The equation of state of the spinless t–V model on a chain with four-rings and five sites per cell

Spinless fermions move on an infinite one-dimensional lattice with sites A, B, C, D and E in each cell. Each cell's bonds, with the far end's cell offset in brackets, are of four types:
  α: A–C, A–D
  β: A–E
  γ: B–C, B–D
  δ: B–B(1)
Coordination numbers are 3 for A, 4 for B, 2 for C and D, and 1 for E.

  H = Σ_bonds [−t T_ij + V n_i n_j],

with T_ij = c†_i c_j + h.c. and n_i = c†_i c_i. Here t = 1 and V = 4. Let e(n) be the ground-state energy per site at n fermions per site. What do bounds on it prove about the chemical potential, the charge gap at n = 2/5 and phase separation?

Bounds are rounded outwards (lower ones down, upper ones up), and a tiny safety margin can shift even round values. Percentages come from the printed numbers.

Lower bounds come from Anderson's argument. In a symmetry-averaged state equivalent terms have equal means, so one cell of H − μ Σ n_i has the same mean as any cluster operator h with the same total coefficient for each type of term. That mean is at least the lowest level of h over all particle numbers. The equivalent sites are C ~ D. The coefficients are optimized on the sites A0 B0 C0 D0 E0 B1, and then on B0 C0 A1 B1 C1 D1 E1 A2 B2 C2 D2 E2 B3, in 2 s a point. Sites are named by position, so B1 is site B of cell 1. Upper bounds are from matrix-product states of bond dimension up to 56. The gap between the two is given relative to the energy that the upper bound gains over uncorrelated sites, filled at random.

At n = 2/5, with sites numbered from 1 as listed, the coefficients on six sites, at μ = 1.17, round to
  h = −2(T_13 + T_14)/2 − T_15 − 2(T_23 + T_24)/2 − T_26 + 8(n_1 n_3 + n_1 n_4)/2 + 4 n_1 n_5 + 8(n_2 n_3 + n_2 n_4)/2 + 4 n_2 n_6 − 1.17 n_1 − 0.74 n_2 − 0.43 n_6 − 2.34(n_3 + n_4)/2 − 1.17 n_5.
With 0, 1, 2, … fermions the lowest levels are about 0.00, −3.29, −4.651, −4.33, −4.644, 6.16, 18.15. The proved minimum gives e ≥ [−4.6512 + 1.17 × 2]/5 ≥ −0.4623. A separate certificate, not shown, has less rounded coefficients, and its own minimum over all particle numbers gives −0.4620.

The table's other lower bounds, including all those on 13 sites, come from separate certificates that are not shown. Unless stated otherwise, what follows uses the better lower bound in each row. Each certificate holds at every density, as a line of slope μ below e(n).
n | lower bound, 6 sites | lower bound, 13 sites | upper bound | uncorrelated sites | gap | the better bound's line
1/10 | −0.2929 | −0.2594 | −0.2472 | 0.0480 | 4.1% | −0.0628 − 1.966n
1/5 | −0.4664 | −0.4340 | −0.4304 | 0.1920 | 0.58% | −0.227 − 1.035n
3/10 | −0.5463 | −0.4634 | −0.4435 | 0.4320 | 2.3% | −0.6335 + 0.567n
2/5 | −0.4620 | −0.3837 | −0.3543 | 0.7680 | 2.6% | −0.7309 + 0.868n
1/2 | −0.3198 | −0.2923 | −0.2859 | 1.2000 | 0.43% | −0.9643 + 1.344n
3/5 | −0.1612 | −0.1567 | −0.1565 | 1.7280 | 0.011% | −2.2975 + 3.568n
7/10 | 0.4881 | 0.6150 | 0.6425 | 2.3520 | 1.6% | −7.1781 + 11.133n
4/5 | 1.7283 | 1.8501 | 1.8706 | 3.0720 | 1.7% | −8.0667 + 12.396n
9/10 | 2.9796 | 3.1002 | 3.1265 | 3.8880 | 3.5% | −9.6168 + 14.13n
Exactly, e(0) = 0 and e(1) = 4.8.

Since e is convex, its slopes on either side of n lie between those of any chords to a lower and a higher density. The best chords give:
  n = 1/10: μ ≥ (−0.2594 − 0)/0.1 ≥ −2.60 and μ ≤ (−0.4304 + 0.2594)/0.1 ≤ −1.71
  n = 1/5: μ ≥ (−0.4340 + 0.2472)/0.1 ≥ −1.87 and μ ≤ (−0.4435 + 0.4340)/0.1 ≤ −0.09
  n = 3/10: μ ≥ (−0.4634 + 0.4304)/0.1 ≥ −0.33 and μ ≤ (−0.2859 + 0.4634)/0.2 ≤ 0.89
  n = 2/5: μ ≥ (−0.3837 + 0.4435)/0.1 ≥ 0.59 and μ ≤ (−0.2859 + 0.3837)/0.1 ≤ 0.98
  n = 1/2: μ ≥ (−0.2923 + 0.4435)/0.2 ≥ 0.75 and μ ≤ (−0.1565 + 0.2923)/0.1 ≤ 1.36
  n = 3/5: μ ≥ (−0.1567 + 0.2859)/0.1 ≥ 1.29 and μ ≤ (0.6425 + 0.1567)/0.1 ≤ 8.00
  n = 7/10: μ ≥ (0.6150 + 0.1565)/0.1 ≥ 7.71 and μ ≤ (1.8706 − 0.6150)/0.1 ≤ 12.56
  n = 4/5: μ ≥ (1.8501 − 0.6425)/0.1 ≥ 12.07 and μ ≤ (3.1265 − 1.8501)/0.1 ≤ 12.77
  n = 9/10: μ ≥ (3.1002 − 1.8706)/0.1 ≥ 12.29 and μ ≤ (4.8 − 3.1002)/0.1 ≤ 17.00
The charge gap at n = 2/5, the jump of the slope, is at most 0.98 − 0.59 = 0.39. Chords cannot show that it is positive.

If two densities coexist, e is linear between them. That rules out these pairs, and any that enclose them:
  0 and 1/5: mixed with weights 1/2 and 1/2, they have energy at least −0.2170, but e(1/10) ≤ −0.2472;
  1/10 and 3/10: mixed with weights 1/2 and 1/2, they have energy at least −0.3614, but e(1/5) ≤ −0.4304;
  1/5 and 2/5: mixed with weights 1/2 and 1/2, they have energy at least −0.4089, but e(3/10) ≤ −0.4435;
  2/5 and 3/5: mixed with weights 1/2 and 1/2, they have energy at least −0.2702, but e(1/2) ≤ −0.2859;
  1/2 and 7/10: mixed with weights 1/2 and 1/2, they have energy at least 0.1613, but e(3/5) ≤ −0.1565;
  3/5 and 4/5: mixed with weights 1/2 and 1/2, they have energy at least 0.8467, but e(7/10) ≤ 0.6425;
  4/5 and 1: mixed with weights 1/2 and 1/2, they have energy at least 3.3250, but e(9/10) ≤ 3.1265.

At a given μ the density minimizes e − μn. A line a + sn and a trial value Φ of e − μn then require a + (s − μ)n ≤ Φ.
  At μ = 1.5 the state with n = 3/5 reaches −1.0565, so n ≥ (−1.0565 + 0.9643)/(1.344 − 1.5) ≥ 0.59 and n ≤ (−1.0565 + 2.2975)/(3.568 − 1.5) ≤ 0.61.
  At μ = 4.5 the state with n = 3/5 reaches −2.8565, so n ≥ (−2.8565 + 2.2975)/(3.568 − 4.5) ≥ 0.59 and n ≤ (−2.8565 + 7.1781)/(11.133 − 4.5) ≤ 0.66.
  At μ = 7.5 the state with n = 3/5 reaches −4.6565, so n ≥ (−4.6565 + 2.2975)/(3.568 − 7.5) ≥ 0.59 and n ≤ (−4.6565 + 7.1781)/(11.133 − 7.5) ≤ 0.70.
  At μ = 11 the state with n = 7/10 reaches −7.0575, so n ≥ (−7.0575 + 2.2975)/(3.568 − 11) ≥ 0.64 and n ≤ (−7.0575 + 8.0667)/(12.396 − 11) ≤ 0.73.